The second gap of the optical superlattice −2 cos 2x − 4 cos 4x + 4 cos 8x

An atom on the infinite line has H = −d²/dx² + V with V = −2 cos 2x − 4 cos 4x + 4 cos 8x, of period π, in recoil units. Bound the gap between bands 2 and 3.

Bounds are rounded outwards (lower ones down, upper ones up). Percentages, and bounds on the gap for this V, come from the printed numbers.

V is even, so by Floquet theory gap n lies between the levels aₙ and bₙ that grow out of cos nx and sin nx. Here they are a₂ and b₂, of period π. Subdividing the period proves V ≥ v = −6.1, against −10 from the amplitudes alone.

a₂ is the second level among 1, cos 2x, cos 4x, …, where
V × 1 = −2 cos 2x − 4 cos 4x + 4 cos 8x
V cos 2x = −1 − 2 cos 2x − cos 4x + 2 cos 10x
V cos 4x = −2 − cos 2x + 2 cos 4x − cos 6x − 2 cos 8x + 2 cos 12x
Twice the mean of f(H − E)g, for f and g up to cos 4x, is the matrix

  [−2E, −2, −4]
  [−2, 2 − E, −1]
  [−4, −1, 18 − E]

At E = 2.723 its pivots in Gaussian elimination (exact in sign) are −5.45, 0.0115 and −0.936. As two are negative, min–max gives a₂ < 2.723. On the omitted waves H − E ≥ q² + v − E, where q ≥ 6 is the wave number. So the Schur complement is at least the matrix minus Σ uuᵀ/(q² + v − E), with u each wave's column of couplings. For the lower bound take E = 2.661:

omitted | u | denominator
cos 6x | (0, 0, −1) | 36 − 6.1 − 2.661 = 27.239
cos 8x | (4, 0, −2) | 64 − 6.1 − 2.661 = 55.239
cos 10x | (0, 2, 0) | 100 − 6.1 − 2.661 = 91.239
cos 12x | (0, 0, 2) | 144 − 6.1 − 2.661 = 135.239

The entries that change are
(1, 1): −5.322 − 16/55.239 ≈ −5.6116504
(1, 3): −4 + 8/55.239 ≈ −3.8551748
(2, 2): −0.661 − 4/91.239 ≈ −0.7048409
(3, 3): 15.339 − 1/27.239 − 4/55.239 − 4/135.239 ≈ 15.2002981

The pivots become −5.61, 0.00796 and 0.282. As only one is negative, a₂ ≥ 2.661.

b₂ is the lowest level among sin 2x, sin 4x, sin 6x, …, where
V sin 2x = 2 sin 2x − sin 4x − 4 sin 6x + 2 sin 10x
V sin 4x = −sin 2x − 2 sin 4x − sin 6x − 2 sin 8x + 2 sin 12x
V sin 6x = −4 sin 2x − sin 4x − sin 8x − 2 sin 10x + 2 sin 14x
Up to sin 6x the matrix is

  [6 − E, −1, −4]
  [−1, 14 − E, −1]
  [−4, −1, 36 − E]

At E = 5.331 its pivots are 0.669, 7.17 and −0.0365. As one is negative, b₂ < 5.331. For the lower bound take E = 5.293:

omitted | u | denominator
sin 8x | (0, −2, −1) | 64 − 6.1 − 5.293 = 52.607
sin 10x | (2, 0, −2) | 100 − 6.1 − 5.293 = 88.607
sin 12x | (0, 2, 0) | 144 − 6.1 − 5.293 = 132.607
sin 14x | (0, 0, 2) | 196 − 6.1 − 5.293 = 184.607

The entries that change are
(1, 1): 0.707 − 4/88.607 ≈ 0.661857
(1, 3): −4 + 4/88.607 ≈ −3.954857
(2, 2): 8.707 − 4/52.607 − 4/132.607 ≈ 8.600800
(2, 3): −1 − 2/52.607 ≈ −1.038018
(3, 3): 30.707 − 1/52.607 − 4/88.607 − 4/184.607 ≈ 30.621180

The pivots become 0.662, 7.09 and 0.0516. As none is negative, b₂ ≥ 5.293.

So 2.57 ≤ b₂ − a₂ ≤ 2.67. With other numbers of waves in each sector:

waves | a₂ | b₂ | uncertainty/gap | time
2 | [2.652, 2.733] | [5.15, 5.88] | 31% | 2 ms
3 | [2.661, 2.723] | [5.293, 5.331] | 3.8% | 2 ms
4 | [2.661, 2.723] | [5.294, 5.328] | 3.7% | 2 ms
5 | [2.664, 2.700] | [5.2963, 5.2975] | 1.4% | 2 ms
6 | [2.666543, 2.666586] | [5.29641, 5.29692] | 0.021% | 2 ms
7 | [2.666544, 2.666561] | [5.2964321, 5.2964370] | 0.00083% | 2 ms

The gap therefore lies in [2.6298711, 2.6298930].

Perturbatively, a₂ − b₂ is about twice the amplitude for scattering from wave number −2 to 2. Keeping only forward steps:
−2 → 0 → 2: (−1)×(−1)/4 ≈ 0.250
−2 → 2: −2
Twice their sum is about −3.50, which is 1.33 times the true value.

Changing one amplitude:

amplitude of cos 8x | a₂ − b₂
−4 | [−3.59, −3.58]
0 | [−3.13, −3.12]
2 | [−2.89, −2.88]
4 | [−2.63, −2.62]
8 | [−2.13, −2.12]
12 | [−1.64, −1.63]